Density-matrix bounds for singlet CH₃B as its C–H bonds stretch, (6e, 6o)

The model geometry, chosen for the singlet, is C3v, with these bond lengths in Å: B–C 1.54; each C–H 1.10. Angle: H1–C–H2 109°. From there C–H1, C–H2 and C–H3 are set to r = 0.9, 1.1, 1.3, 1.6, 1.9, 2.2 and 2.8 Å, the pieces moving rigidly. At each point H is the Coulomb Hamiltonian of 6 electrons in the 6 natural orbitals of a ¹A′ CASSCF/def2-SVP solution, with 4 inner orbitals (4 a′) kept full. This finite model is defined by its integrals in double precision, and its lower bounds say nothing about the continuum.

Orbitals at 1.1 Å (Cs labels; main atomic weights):
1 (a′): σ(C–H); H 1s 46%, C 2s 28%
2 (a′): σ(C–H1); C 2p 55%, H1 1s 28%
3 (a″): σ(C–H2, C–H3); C 2p 55%, H2/H3 1s 41%
4 (a′): σ*(C–H); H 1s 50%, C 2s 33%
5 (a′): σ*(C–H1); C 2p 38%, H1 1s 34%, non-valence 10%
6 (a″): σ*(C–H2, C–H3); H2/H3 1s 51%, C 2p 38%, non-valence 10%

E(r) is H's lowest singlet eigenvalue, in millihartree (mEh) from −64.139 hartree. The correlation energy will mean its depth below the restricted Hartree–Fock solution of H that is reached from Φ, the closed-shell determinant of these orbitals with most weight in that state. How do the lower bounds hold up along this path, and do MP2 or coupled cluster fall below them?

Energy bounds are rounded outwards (lower ones down, upper ones up), and MP2, CCSD and CCSD(T) energies towards E. The bounds' gaps, and the percentages that follow, come from the printed numbers.

⟨H⟩ is linear in the one- and two-electron density matrices (the moments), so its minimum under conditions that every state obeys is a lower bound, here certified in interval arithmetic. The minimizing moments are called the optimum. With annihilators a, occupations n = a†a and their total N, ⟨B†B⟩ ≥ 0 for any linear combination B of monomials aa (D), a†a† (Q) or a†a (G). For aaa (T1) or a†aa (T2), the three-electron terms cancel in ⟨B†B + BB†⟩ ≥ 0. The moments are spin-invariant, and obey the sum rules ⟨X(N − 6)⟩ = ⟨XS_z⟩ = 0 for X = 1 or a†a.

Full CI gives the trial state Ψ (¹A′), which is numerically exact, so the gaps below are the lower bounds' own slack.
r | natural occupations | weight of Φ | correlation energy | E ≤
0.9 Å | 1.99 1.99 1.99 0.01 0.01 0.01 | 0.98 | 41.4 | 68.351
1.1 Å | 1.98 1.98 1.98 0.02 0.02 0.02 | 0.97 | 54.3 | −54.081
1.3 Å | 1.97 1.96 1.96 0.04 0.03 0.03 | 0.95 | 72.0 | −13.596
1.6 Å | 1.93 1.92 1.92 0.09 0.08 0.08 | 0.88 | 109 | 120.899
1.9 Å | 1.84 1.81 1.81 0.20 0.17 0.17 | 0.76 | 162 | 243.585
2.2 Å | 1.67 1.64 1.64 0.38 0.33 0.33 | 0.56 | 235 | 323.884
2.8 Å | 1.26 1.26 1.25 0.76 0.73 0.73 | 0.19 | 408 | 378.600

Lower bounds, with each gap as a share of the correlation energy:
r | DQ | DQG | DQG+T1 | DQG+T1+T2
0.9 Å | −77.9 (353%) | 66.446 (4.6%) | 68.038 (0.76%) | 68.310 (0.099%)
1.1 Å | −213.1 (293%) | −57.16 (5.7%) | −54.603 (0.96%) | −54.155 (0.14%)
1.3 Å | −199.7 (258%) | −18.14 (6.3%) | −14.489 (1.2%) | −13.722 (0.18%)
1.6 Å | −141 (240%) | 114.01 (6.3%) | 119.060 (1.7%) | 120.598 (0.28%)
1.9 Å | −172 (257%) | 233.36 (6.3%) | 240.88 (1.7%) | 243.034 (0.34%)
2.2 Å | −244 (242%) | 311.37 (5.3%) | 319.75 (1.8%) | 323.162 (0.31%)
2.8 Å | −343 (177%) | 371.94 (1.6%) | 377.480 (0.27%) | 378.365 (0.058%)
mean seconds | 0.07 | 0.1 | 0.3 | 1

Next is the DQG optimum, uncertified. An eigenvalue is the least value of a condition's mean square over B with coefficients of norm 1 (– if above −10⁻⁵).
r | DQG gap | largest difference from Ψ's occupations | T1 eigenvalue | T2 eigenvalue | gap closed by T1
0.9 Å | 1.905 | 0.0010 | −0.0016 | −0.0023 | 84%
1.1 Å | 3.079 | 0.0023 | −0.0024 | −0.0034 | 83%
1.3 Å | 4.544 | 0.0045 | −0.0051 | −0.0061 | 80%
1.6 Å | 6.889 | 0.011 | −0.015 | −0.022 | 73%
1.9 Å | 10.225 | 0.018 | −0.034 | −0.046 | 74%
2.2 Å | 12.514 | 0.015 | −0.048 | −0.068 | 67%
2.8 Å | 6.66 | 0.058 | −0.070 | −0.12 | 83%

At 1.1 Å, Ψ has the leading weights |222000⟩ 0.972, |112110⟩ 0.0049, |121101⟩ 0.0049 (digits are occupations of that point's natural orbitals, in order). The DQG optimum violates T2, for example on orbitals 1 [σ(C–H)], 2 [σ(C–H1)], 3 [σ(C–H2, C–H3)] and 6 [σ*(C–H2, C–H3)]. Take B₁ = a†₃↓a₆↑a₁↑, B₂ = a†₁↓a₆↑a₃↑ and B₃ = a†₂↓a₆↑a₃↑ (braces are anticommutators).
rounded mean of | Ψ | DQG
{B₁†, B₁} = n₁↑(1−n₃↓)n₆↑ + (1−n₁↑)n₃↓(1−n₆↑) = n₃↓ − n₁↑n₃↓ + n₁↑n₆↑ − n₃↓n₆↑ | 0.0098 | 0.0108
{B₂†, B₂} = (1−n₁↓)n₃↑n₆↑ + n₁↓(1−n₃↑)(1−n₆↑) | 0.0020 | 0.0011
{B₃†, B₃} = (1−n₂↓)n₃↑n₆↑ + n₂↓(1−n₃↑)(1−n₆↑) | 0.0021 | 0.0006
{B₁†, B₂} = −[n₆↑ + (1−n₆↑)]a†₁↑a†₁↓a₃↓a₃↑ = −a†₁↑a†₁↓a₃↓a₃↑ | −0.0026 | −0.0031
{B₁†, B₃} = −[n₆↑ + (1−n₆↑)]a†₁↑a†₂↓a₃↓a₃↑ = −a†₁↑a†₂↓a₃↓a₃↑ | −0.0013 | −0.0013
{B₂†, B₃} = −[n₃↑n₆↑ − (1−n₃↑)(1−n₆↑)]a†₂↓a₁↓ = (1 − n₃↑ − n₆↑)a†₂↓a₁↓ | −0.0002 | −0.0008
For B = B₁ + 2B₂ + 2B₃, the last column gives ⟨B†B + BB†⟩ = 0.0108 + 4×0.0011 + 4×0.0006 − 4×0.0031 − 4×0.0013 − 8×0.0008 = −0.0064, against 0.0090 in Ψ. Alone, this 3×3 block gives E ≥ −57.14, closing 0.6% of the gap.

That optimum also violates T1, for example on orbitals 1 [σ(C–H)], 4 [σ*(C–H)] and 5 [σ*(C–H1)]. Take B₁ = a₅↓a₅↑a₁↑ and B₂ = a₄↓a₄↑a₁↑.
rounded mean of | Ψ | DQG
{B₁†, B₁} = n₁↑n₅↑n₅↓ + (1−n₁↑)(1−n₅↑)(1−n₅↓) = 1 − n₁↑ − n₅↑ − n₅↓ + n₁↑n₅↑ + n₁↑n₅↓ + n₅↑n₅↓ | 0.0095 | 0.0100
{B₂†, B₂} = n₁↑n₄↑n₄↓ + (1−n₁↑)(1−n₄↑)(1−n₄↓) | 0.0022 | 0.0001
{B₁†, B₂} = [n₁↑ + (1−n₁↑)]a†₅↑a†₅↓a₄↓a₄↑ = a†₅↑a†₅↓a₄↓a₄↑ | 0.0028 | 0.0029
In the last column the cross term's size exceeds the Cauchy–Schwarz limit √(0.0100×0.0001) = 0.0010. For B = B₁ − 3B₂, ⟨B†B + BB†⟩ = 0.0100 + 9×0.0001 − 6×0.0029 = −0.0065, against 0.0125 in Ψ. Alone, this 2×2 block gains next to nothing.

At 2.2 Å, where the DQG gap is largest in mEh, Ψ has the leading weights |222000⟩ 0.557, |112110⟩ 0.067, |121101⟩ 0.067. The DQG optimum violates T2, for example on orbitals 2 [σ(C–H1)], 4 [σ*(C–H)], 5 [σ*(C–H1)] and 6 [σ*(C–H2, C–H3)]. Take B₁ = a†₅↓a₄↑a₂↓, B₂ = a†₆↓a₆↑a₂↓ and B₃ = a†₄↓a₅↑a₂↓.
rounded mean of | Ψ | DQG
{B₁†, B₁} = n₂↓n₄↑(1−n₅↓) + (1−n₂↓)(1−n₄↑)n₅↓ = n₅↓ + n₂↓n₄↑ − n₂↓n₅↓ − n₄↑n₅↓ | 0.174 | 0.176
{B₂†, B₂} = n₂↓n₆↑(1−n₆↓) + (1−n₂↓)(1−n₆↑)n₆↓ | 0.081 | 0.076
{B₃†, B₃} = n₂↓(1−n₄↓)n₅↑ + (1−n₂↓)n₄↓(1−n₅↑) | 0.031 | 0.006
{B₁†, B₂} = [n₂↓ + (1−n₂↓)]a†₄↑a†₆↓a₆↑a₅↓ = a†₄↑a†₆↓a₆↑a₅↓ | 0.022 | 0.027
{B₁†, B₃} = −[n₂↓ + (1−n₂↓)]a†₄↑a†₄↓a₅↓a₅↑ = −a†₄↑a†₄↓a₅↓a₅↑ | −0.036 | −0.042
{B₂†, B₃} = [n₂↓ + (1−n₂↓)]a†₄↓a†₆↑a₆↓a₅↑ = a†₄↓a†₆↑a₆↓a₅↑ | 0.022 | 0.027
For B = B₁ − B₂ + 3B₃, the last column gives ⟨B†B + BB†⟩ = 0.176 + 0.076 + 9×0.006 − 2×0.027 − 6×0.042 − 6×0.027 = −0.162, against 0.142 in Ψ. Alone, this 3×3 block gives E ≥ 311.65, closing 2.2% of the gap.

That optimum also violates T1, for example on orbitals 2 [σ(C–H1)], 4 [σ*(C–H)] and 5 [σ*(C–H1)]. Take B₁ = a₄↓a₄↑a₂↑ and B₂ = a₅↓a₅↑a₂↑.
rounded mean of | Ψ | DQG
{B₁†, B₁} = n₂↑n₄↑n₄↓ + (1−n₂↑)(1−n₄↑)(1−n₄↓) = 1 − n₂↑ − n₄↑ − n₄↓ + n₂↑n₄↑ + n₂↑n₄↓ + n₄↑n₄↓ | 0.146 | 0.146
{B₂†, B₂} = n₂↑n₅↑n₅↓ + (1−n₂↑)(1−n₅↑)(1−n₅↓) | 0.022 | 0.000
{B₁†, B₂} = [n₂↑ + (1−n₂↑)]a†₄↑a†₄↓a₅↓a₅↑ = a†₄↑a†₄↓a₅↓a₅↑ | 0.036 | 0.042
In the last column B₂ has a mean square of about zero, which by Cauchy–Schwarz leaves no room for such a cross term. For B = B₁ − 3B₂, ⟨B†B + BB†⟩ = 0.146 + 9×0.000 − 6×0.042 = −0.106, against 0.128 in Ψ. Alone, this 2×2 block gives E ≥ 311.55, closing 1.4% of the gap.

At 2.8 Å, Ψ has the leading weights |222000⟩ 0.193, |121110⟩ 0.102, |211101⟩ 0.102. The DQG optimum violates T2, for example on orbitals 1 [σ(C–H1)], 4 [σ*(C–H)], 5 [σ*(C–H1)] and 6 [σ*(C–H2, C–H3)]. Take B₁ = a†₅↓a₄↑a₁↓, B₂ = a†₆↓a₆↑a₁↓ and B₃ = a†₄↓a₅↑a₁↓.
rounded mean of | Ψ | DQG
{B₁†, B₁} = n₁↓n₄↑(1−n₅↓) + (1−n₁↓)(1−n₄↑)n₅↓ = n₅↓ + n₁↓n₄↑ − n₁↓n₅↓ − n₄↑n₅↓ | 0.342 | 0.272
{B₂†, B₂} = n₁↓n₆↑(1−n₆↓) + (1−n₁↓)(1−n₆↑)n₆↓ | 0.185 | 0.121
{B₃†, B₃} = n₁↓(1−n₄↓)n₅↑ + (1−n₁↓)n₄↓(1−n₅↑) | 0.044 | 0.013
{B₁†, B₂} = [n₁↓ + (1−n₁↓)]a†₄↑a†₆↓a₆↑a₅↓ = a†₄↑a†₆↓a₆↑a₅↓ | −0.011 | −0.048
{B₁†, B₃} = −[n₁↓ + (1−n₁↓)]a†₄↑a†₄↓a₅↓a₅↑ = −a†₄↑a†₄↓a₅↓a₅↑ | −0.017 | −0.071
{B₂†, B₃} = [n₁↓ + (1−n₁↓)]a†₄↓a†₆↑a₆↓a₅↑ = a†₄↓a†₆↑a₆↓a₅↑ | −0.011 | −0.048
For B = B₁ + B₂ + 2B₃, the last column gives ⟨B†B + BB†⟩ = 0.272 + 0.121 + 4×0.013 − 2×0.048 − 4×0.071 − 4×0.048 = −0.127, against 0.569 in Ψ. Alone, this 3×3 block, the better of two tried, gives E ≥ 372.20, closing 3.9% of the gap.

MP2, CCSD (iterated from the CISD amplitudes) and CCSD(T) are floating-point values for the same H, on the restricted Hartree–Fock solution that Φ relaxes to. A value below a lower bound is marked with the first rung that shows it. Unmarked values lie above E.
r | HOMO–LUMO gap (hartree) | MP2 | CCSD | CCSD(T)
0.9 Å | 1.49 | 76.1 | 68.418 | 68.388
1.1 Å | 1.23 | −40.8 | −53.922 | −54.020
1.3 Å | 0.97 | 7.6 | −13.33 | −13.486
1.6 Å | 0.67 | 159.4 | 121.53 | 121.17
1.9 Å | 0.48 | 307.9 | 244.80 | 243.644
2.2 Å | 0.36 | 423.9 | 321.2 < DQG+T1+T2 | 316.1 < DQG+T1
2.8 Å | 0.20 | 578.1 | 319.1 < DQG | 59.1 < DQG
CCSD is below this H's exact energy at 2.2 Å and 2.8 Å, at 2.8 Å by at least 378.365 − 319.1 = 59.265 mEh (15% of the correlation energy). CCSD(T) is below this H's exact energy at 2.2 Å and 2.8 Å, at 2.8 Å by at least 378.365 − 59.1 = 319.265 mEh (78% of the correlation energy).

One point's lower bound and another's upper bound enclose E(2.8 Å) − E(1.1 Å), which the trial energies put at 432.681.
conditions | at least | at most | width over that
DQG | 371.94 − (−54.081) = 426.021 | 378.600 − (−57.16) = 435.76 | 2.3%
DQG+T1 | 377.480 − (−54.081) = 431.561 | 378.600 − (−54.603) = 433.203 | 0.38%
DQG+T1+T2 | 378.365 − (−54.081) = 432.446 | 378.600 − (−54.155) = 432.755 | 0.071%
DQG proves that 1.1 Å is the lowest of these points in this orbital space, whereas DQ cannot rule out 0.9 Å, 1.3 Å, 1.6 Å, 1.9 Å, 2.2 Å or 2.8 Å.